Ground-state positivity for the transverse-field Ising model on a bow tie

Each site has a spin ½ with Pauli matrices X, Y, Z, and a string is a product of these. Without a trial state, bound ⟨O⟩ from below in every ground state, for
  (a) H = −Z₁Z₂ + Z₁Z₃ + Z₂Z₃ + Z₃Z₄ + Z₃Z₅ − Z₄Z₅ − 2X₁ − 2X₂ − 2X₃ − 2X₄ − 2X₅
    O = Z₄Z₅
  (b) H = −2Z₁Z₂ − 2Z₁Z₃ − 2Z₂Z₃ − 2Z₃Z₄ − 2Z₃Z₅ − 2Z₄Z₅ − 3X₁ − 3X₂ − X₃ − 3X₄ − 3X₅
    O = X₂

Lower bounds are rounded down. Percentages come from the rounded numbers as printed.

(a) No operator A can lower a ground state's energy E₀, so ⟨A†[H, A]⟩ = ⟨A†(H − E₀)A⟩ ≥ 0. Write Re for the Hermitian part. Squares have nonnegative means in any state. A commutator with H has mean 0 in any eigenstate. Take
  A₁ = 9X₄ + 2iY₄Z₅ − 2iZ₃Y₄ − X₄X₅
    [H, A₁] = 18iZ₃Y₄ + 8Z₃X₄Z₅ − 8X₄ − 2iZ₃Y₄X₅ − 18iY₄Z₅ − 2iZ₃X₄Y₅ − 8Y₄Y₅ + 8Y₃Y₄ + 8Z₄Z₅ − 8Z₃Z₄
    Re(A₁†[H, A₁]) = −144 − 196Z₃Z₄ + 142Z₃Z₅ + 40Z₃Z₄X₅ + 186Z₄Z₅ + 16X₃ + 32X₄ + 28X₅ − 32Z₃X₄Z₅ + 8Y₄Y₅
  A₂ = 7X₅ + 2iZ₄Y₅ − 2iZ₃Y₅
    [H, A₂] = 8Z₃Z₄X₅ + 14iZ₃Y₅ − 14iZ₄Y₅ − 8X₅ + 8Y₃Y₅ − 8Y₄Y₅ + 8Z₄Z₅ − 8Z₃Z₅
    Re(A₂†[H, A₂]) = −112 + 112Z₃Z₄ − 130Z₃Z₅ + 130Z₄Z₅ + 16X₃ + 16X₄ + 32X₅ − 32Z₃Z₄X₅
  A₃ = 7 + 4Z₄Z₅ + 7Z₃Z₅ − 9X₅ − 7iY₄Z₅
    A₃†A₃ = 244 + 56Z₄Z₅ + 98Z₃Z₅ − 126X₅ + 56Z₃Z₄ − 56X₄ + 126Y₄Y₅
  i[H, Y₄Z₅]/2 = Z₃X₄Z₅ − X₄ + 2Z₄Z₅ − 2Y₄Y₅, whose mean is 0
  i[H, Z₄Y₅]/2 = Z₃Z₄X₅ − X₅ − 2Y₄Y₅ + 2Z₄Z₅, whose mean is 0
Let W = 2Re(A₁†[H, A₁]) + 3Re(A₂†[H, A₂]) + A₃†A₃ + 56(i[H, Y₄Z₅]/2) + 15(i[H, Z₄Y₅]/2), and compare it with O term by term:
operator | coefficient in W | in 960·O
Z₄Z₅ | 2·186 + 3·130 + 56 + 56·2 + 15·2 = 960 | 960
Z₃Z₄ | 2·(−196) + 3·112 + 56 = 0 | 0
Z₃Z₅ | 2·142 + 3·(−130) + 98 = −8 | 0
Z₃Z₄X₅ | 2·40 + 3·(−32) + 15 = −1 | 0
X₃ | 2·16 + 3·16 = 80 | 0
X₄ | 2·32 + 3·16 − 56 + 56·(−1) = 0 | 0
X₅ | 2·28 + 3·32 − 126 + 15·(−1) = 11 | 0
Z₃X₄Z₅ | 2·(−32) + 56 = −8 | 0
Y₄Y₅ | 2·8 + 126 + 56·(−2) + 15·(−2) = 0 | 0
1 | 2·(−144) + 3·(−112) + 244 = −380 | 0
So 960·O = W + 380 + 8Z₃Z₅ + Z₃Z₄X₅ − 80X₃ − 11X₅ + 8Z₃X₄Z₅. As ⟨W⟩ ≥ 0 and no string's mean exceeds 1 in size, ⟨O⟩ ≥ (380 − 8 − 1 − 80 − 11 − 8)/960 = 17/60 ≥ 0.2833.

Numerically (uncertified) the mean is 0.348, of which the bound proves 81%.

(b) Take
  A₁ = 11Z₂ − 7iY₂ + Z₃
    [H, A₁] = 28Z₁X₂ + 28X₂Z₃ − 42Z₂ + 66iY₂ + 2iY₃
    Re(A₁†[H, A₁]) = −924 + 196Z₁Z₂ + 28Z₁X₂Z₃ + 154Z₂Z₃ + 1048X₂ + 2X₃ − 14Y₂Y₃
  A₂ = 8 − 6Z₁Z₂ − 3Z₂Z₃ + 5iZ₁Y₂
    A₂†A₂ = 134 − 96Z₁Z₂ − 48Z₂Z₃ + 36Z₁Z₃ − 60X₂ − 30Z₁X₂Z₃
  i[H, Y₂Z₃]/2 = −2Z₁X₂Z₃ − 2X₂ + 3Z₂Z₃ − Y₂Y₃, whose mean is 0
Let W = Re(A₁†[H, A₁]) + 2A₂†A₂ − 16(i[H, Y₂Z₃]/2):
operator | in W | in 960·O
X₂ | 1048 + 2·(−60) − 16·(−2) = 960 | 960
Z₁Z₂ | 196 + 2·(−96) = 4 | 0
Z₁X₂Z₃ | 28 + 2·(−30) − 16·(−2) = 0 | 0
Z₂Z₃ | 154 + 2·(−48) − 16·3 = 10 | 0
X₃ | 2 | 0
Y₂Y₃ | −14 − 16·(−1) = 2 | 0
Z₁Z₃ | 2·36 = 72 | 0
1 | −924 + 2·134 = −656 | 0
So 960·O = W + 656 − 4Z₁Z₂ − 10Z₂Z₃ − 2X₃ − 2Y₂Y₃ − 72Z₁Z₃. Thus ⟨O⟩ ≥ (656 − 4 − 10 − 2 − 2 − 72)/960 = 283/480 ≥ 0.5895.

Numerically the mean is 0.717, of which the bound proves 82%.